A moment bootstrap for the attractive Hubbard model on the honeycomb lattice with second-neighbour bonds at n = 1

Spin-½ electrons move on an infinite two-dimensional lattice with sites A and B in each cell. Each cell's bonds, with the far end's cell offset in brackets, are of two types:
  α (first neighbours): A–B, B–A(1,0), B–A(0,1), with t = 1
  β (second neighbours): A–A(1,0), B–B(1,0), A–A(0,1), B–B(0,1), A–A(1,−1), B–B(1,−1), with t = −0.3
Each site has nine bonds.

  H = −Σ_bonds t T_ij + Σ_sites U d_i,

with T_ij = Σ_σ (c†_iσ c_jσ + h.c.), n_i = n_i↑ + n_i↓ and d_i = n_i↑ n_i↓. Here U = −8. There is n = 1 electron per site, and e is the ground-state energy per site. Which families of operators raise the lower bound on e most?

Bounds on e are rounded outwards (lower ones down, upper ones up), and a tiny safety margin can shift even round values. Gaps and percentages come from the rounded bounds.

For any operators O_a, the matrix ⟨O_a† O_b⟩ is positive semidefinite. The expectation values (moments) of a ground state averaged over the symmetries of H obey this. So the least energy of all symmetric moments that do, and that have the given density, is a lower bound, which a sum of squares certifies. Sites are named by position, so B10 is site B of cell (1,0). The equation of motion
  [c↑(A11), H] = 0.3 [c↑(A01) + c↑(A02) + c↑(A10) + c↑(A12) + c↑(A20) + c↑(A21)] − [c↑(B01) + c↑(B10) + c↑(B11)] − 8 n↓(A11) c↑(A11)
suggests which O to try.

Positive density matrices on single bonds, kept throughout, give e ≥ −7.2001. At that optimum the amplitudes g = ⟨c†_i↑ c_j↑⟩ around a site have Σg² = 9 × 0.46157² ≈ 1.917, above Pauli's limit ⟨n↑⟩(1 − ⟨n↑⟩) = 0.500 × 0.500 ≈ 0.250. Operators are taken from windows: those of radius 0 to 2, counted in bonds, around the sites A00 B00 A01 hold 3, 17 and 43 sites. Taking as O every c_i and c†_i in the largest window gives −5.3170. That optimum has Σg² = 3 × 0.225² + 6 × 0.051² ≈ 0.167. The site is empty, spin up, spin down or doubly occupied with probabilities 0.47334, 0.02666, 0.02666 and 0.47334, for which Cauchy–Schwarz allows 0.02666(√0.47334 + √0.47334)² ≈ 0.050, so no state has these moments. Adding b_iσ = (2n_i,−σ − 1)c_iσ gives −4.6563. With windows of radius 0, 1 and 2 this bound is −5.4625, −4.6658 and −4.6563.

Upper bounds come from trial states. Uncorrelated sites, filled at random so as to minimize just the on-site terms, have energy −4. A BCS state (on-site pair amplitudes up to 0.45) gives e ≤ −4.4113. Separate strips holding 13/18 of the bonds, in matrix-product states of bond dimension 120, give e ≤ −4.4012. A gap is the distance from a lower bound to −4.4113, relative to the energy −4 + 4.4113 = 0.4113 gained over the uncorrelated sites.

Each round now tries every remaining family and keeps the best. One-site operators fill the window of radius 1, and the others that of radius 0, which has 3 bonds. Here a pair i, j is a bond; a triple i, j, k is any three connected sites; ñ_i = n_i − 1; S is the spin. Adjoints and all spin components are included. The 4-site ρ is the density matrix of the sites A00 B00 A01 A10. A ground state also has ⟨[H, O]⟩ = 0, which is tried for number-conserving O of low degree whose equation needs no new moments. Each entry is the rise of the rounded lower bound, in percent of the distance 0.2450 from −4.6563 to the upper bound, and 0 stands for anything under 0.05.
family | new moments at first | round 1 | round 2 | round 3 | round 4 | round 5 | round 6
{n_i, n_i², S_i, c†_i c_j} | 85 | 0 | 1.3 | 0 | 0 | 0 | 0
{c_i c_i, c_i c_j} | 28 | 0 | 0 | 0 | 0 | 0 | 0
ñ_i c_j | 137 | 17.5 | kept | kept | kept | kept | kept
S_i c_j | 138 | 6.9 | 6.0 | 4.0 | kept | kept | kept
c†_i c_j c_j | 140 | 6.8 | 5.7 | 3.9 | 4.4 | kept | kept
S_i S_j | 2 | 0 | 0 | 0 | 0 | 0 | 0
{c†_i b_j, b†_i b_j} | 26 | 0 | 0 | 0 | 0 | 0 | 0
S_i b_j | 138 | 8.0 | 1.4 | 1.4 | 1.5 | 1.6 | kept
c†_i c_j c_k | 251 | 0.9 | 2.9 | 0.3 | 0.6 | 0.5 | 0.3
ñ_i ñ_j c_k | 141 | 0 | 0.2 | 0.7 | 0.6 | 0.2 | 0.1
4-site ρ | 190 | 13.4 | 6.9 | kept | kept | kept | kept
⟨[H, O]⟩ = 0 | 0 | 0 | 0 | 0.1 | 0 | 0.6 | 0.4
Once ñ_i c_j is in, the gain from c†_i c_j c_k grows from 0.9% to 2.9%. Once ñ_i c_j is in, the gain from {n_i, n_i², S_i, c†_i c_j} grows from 0% to 1.3%. Most of what S_i b_j offered in round 1 is also supplied by ñ_i c_j.

In the ladder each row adds to those above it. The last columns are some uncertified means at one optimum. Sums and limits use their unrounded values.
added | moments | largest matrix | seconds for this solve alone | lower bound | gap | d_i | T_ij on α | T_ij on β | S_i·S_j on α | S_i·S_j on β | Σg² | its Cauchy–Schwarz limit
bonds only | 18 | 4 | <0.1 | −7.2001 | 678% | 0.346 | 1.846 | −1.846 | −0.231 | −0.231 | 1.917 | 0.213
c_i | 42 | 43 | <0.1 | −5.3170 | 220% | 0.473 | 0.899 | −0.203 | −0.040 | −0.009 | 0.167 | 0.050
b_i | 96 | 86 | 0.3 | −4.6563 | 60% | 0.449 | 0.643 | −0.114 | −0.032 | −0.009 | 0.082 | 0.092
ñ_i c_j | 233 | 92 | 0.4 | −4.6134 | 49% | 0.447 | 0.629 | −0.101 | −0.030 | −0.007 | 0.078 | 0.094
4-site ρ | 413 | 92 | 1 | −4.5966 | 45% | 0.446 | 0.606 | −0.131 | −0.027 | −0.004 | 0.075 | 0.096
S_i c_j | 540 | 98 | 1 | −4.5868 | 43% | 0.447 | 0.601 | −0.121 | −0.025 | −0.003 | 0.073 | 0.095
c†_i c_j c_j | 667 | 104 | 2 | −4.5760 | 40% | 0.447 | 0.590 | −0.124 | −0.025 | −0.004 | 0.071 | 0.094
S_i b_j | 786 | 110 | 2 | −4.5720 | 39% | 0.447 | 0.588 | −0.125 | −0.024 | −0.005 | 0.071 | 0.095
⟨[H, O]⟩ = 0 | 786 | 110 | 1 | −4.5710 | 39% | 0.447 | 0.590 | −0.118 | −0.025 | −0.004 | 0.071 | 0.094
all the others at once | 1309 | 119 | 3 | −4.5671 | 38% | 0.448 | 0.590 | −0.108 | −0.025 | −0.003 | 0.070 | 0.093
A spin with nine neighbours has Σ_j S_i·S_j ≥ −2.75. In the row 'c_i', a site holds a spin with probability 0.053, which allows −0.146, yet the sum is −0.174. The later rows respect this to 0.01.

From the bound −4.5710 after round 6, leaving out c_i costs 0.2715; b_i costs 0.2127; ñ_i c_j costs 0.0160; S_i c_j costs 0.0154; c†_i c_j c_j costs 0.0120; 4-site ρ costs 0.0100; S_i b_j costs 0.0036; ⟨[H, O]⟩ = 0 costs 0.0010.

The gap 0.1558 of the best bound splits among the terms of H by the difference of their uncertified means:
term | coefficient per site | mean in the bound | in the best trial state | part of the gap
d_i | −8 | 0.4482 | 0.4550 | −0.054
T_ij on α bonds | −1.5 | 0.5897 | 0.4502 | 0.209
T_ij on β bonds | 0.9 | −0.1076 | −0.1065 | 0.001

Result: −4.5671 ≤ e ≤ −4.4113, a gap of 38%.